Bound states of a network with four attractive vertices and one lead

The wires are AB, AE, AI, DF of length 1; BC, CD, CE, FI, HJ of length 2; DG, FH of length 3. A half-infinite lead starts at E. A continuous ψ has the energy ∫ψ′² + Σαψ(vertex)², with α = −1 at A, B, D and H; α = 0 at C, E, F and G; α = 2 at I and J. Count the levels λ = −κ² below the continuum, and bound them.

Bounds on λ and κ are rounded outwards (lower ones down, upper ones up), and for the supersolution κ coth κℓ is rounded down and κ/sinh κℓ up. Percentages and factors come from the printed bounds, and are rounded up.

For given vertex values, named after the vertices, the least energy is approached with ψ linear on the wires and nearly constant on the leads:

2A² + B²/2 + 3C²/2 + 5D²/6 + 3E²/2 + 11F²/6 + G²/3 − H²/6 + 7I²/2 + 5J²/2 − 2AB − 2AE − 2AI − BC − CD − CE − 2DF − 2DG/3 − 2FH/3 − FI − HJ
= (1/3)(G − D)² + (5/2)(J − H/5)² − (4/15)(H + 5F/4)² + (1/2)(B − 2A − C)² + (1/2)(D − C − 2F)² + (3/2)(E − 2A/3 − C/3)² − (2/3)(A + 2C + 3I/2)² + 3(C − F/3 + 2I/3)² − (1/12)(F − 2I)² + 4I².

With three negative squares, there are exactly three negative levels.

Cutting every wire at its midpoint lowers all levels, and forcing ψ = 0 at a vertex's neighbours raises the lowest. Either way, each attractive vertex is left at the centre of a star, whose κ solves one equation.

vertex | cut star | pinned star
A | κ[3 tanh(κ/2)] = 1, κ ≤ 0.84 | unbound: Σ1/ℓ = 3 ≥ 1
B | κ[tanh(κ/2) + tanh(κ)] = 1, κ ≤ 0.888 | unbound: Σ1/ℓ = 3/2 ≥ 1
D | κ[tanh(κ/2) + tanh(κ) + tanh(3κ/2)] = 1, κ ≤ 0.627 | unbound: Σ1/ℓ = 11/6 ≥ 1
H | κ[tanh(κ) + tanh(3κ/2)] = 1, κ ≤ 0.714 | κ[coth(2κ) + coth(3κ)] = 1, κ ≥ 0.323

So −0.789 ≤ λ₁ ≤ −0.104.

For given vertex values, the least energy plus κ²∫ψ² is a quadratic form. Its matrix Q has the diagonal α + κ×(leads) + Σκ coth κℓ and the off-diagonals −κ/sinh κℓ. At κ = 0.52, (κ coth κℓ, κ/sinh κℓ) is (1.088, 0.957) for ℓ = 1; (0.668, 0.421) for ℓ = 2; (0.568, 0.229) for ℓ = 3. Rounded down and applied to (77, 120, 40, 28, 40, 18, 12, 25, 22, 4), Q gives

A: 2.264×77 − 0.957×(120 + 40 + 22) = 0.154
B: 0.756×120 − 0.957×77 − 0.421×40 = 0.191
C: 2.004×40 − 0.421×(120 + 28 + 40) = 1.012
D: 1.324×28 − 0.421×40 − 0.957×18 − 0.229×12 = 0.258
E: 2.276×40 − 0.957×77 − 0.421×40 = 0.511
F: 2.324×18 − 0.957×28 − 0.229×25 − 0.421×22 = 0.049
G: 0.568×12 − 0.229×28 = 0.404
H: 0.236×25 − 0.229×18 − 0.421×4 = 0.094
I: 3.756×22 − 0.957×77 − 0.421×18 = 1.365
J: 2.668×4 − 0.421×25 = 0.147

Such a positive vector with no negative row (a supersolution) makes Q positive semidefinite, so λ₁ ≥ −0.2704. In general Q has one negative pivot for each level below −κ². Take the pivots from A to J.

At κ = 0.515 they are 2.26, 0.347, 1.48, 1.20, 0.771, 1.50, 0.491, 0.192, 0.090, 0.604, and at 0.514 the negative one is J's −7.3, so −0.2653 ≤ λ₁ ≤ −0.2641.
At κ = 0.432 they are 2.18, 0.250, 1.07, 0.999, −0.667, 1.59, 0.446, 0.078, 7.89, 0.0075, and at 0.431 the negative ones are E's −0.70 and J's −0.050, so −0.18663 ≤ λ₂ ≤ −0.18576.
At κ = 0.0553 they are 2.00, 0.0043, −56.0, 0.844, 3.32, 0.543, −0.148, 0.104, 3.60, 0.0032, and at 0.0552 the negative ones are C's −56, G's −0.15 and J's −0.0016, so −0.003059 ≤ λ₃ ≤ −0.003047.

Against those upper bounds, κ² of the deepest cut stars overstates the binding energies by at most a factor of 3.0, a factor of 3.8 and a factor of 168, and the supersolution, with κ set just above the numerical ground state's, overstates the first by at most 2.4%.

With R the inverse of the zero-energy form's matrix, changing one α by −1/Rᵥᵥ makes that form singular, and a level passes through zero.

vertex | α | Rᵥᵥ | the count becomes
A | −1 | −79/16 | 2 for α ≥ −63/79 ≈ −0.797
B | −1 | −43/4 | 2 for α ≥ −39/43 ≈ −0.907
C | 0 | −1 | 2 for α ≥ 1
D | −1 | −59 | 2 for α ≥ −58/59 ≈ −0.983
E | 0 | −3/4 | 2 for α ≥ 4/3
F | 0 | −11 | 2 for α ≥ 1/11 ≈ 0.0909
G | 0 | −56 | 2 for α ≥ 1/56 ≈ 0.0179
H | −1 | −335/16 | 2 for α ≥ −319/335 ≈ −0.952
I | 2 | 1/4 | 4 for α < −2
J | 2 | −7/16 | 2 for α ≥ 30/7 ≈ 4.29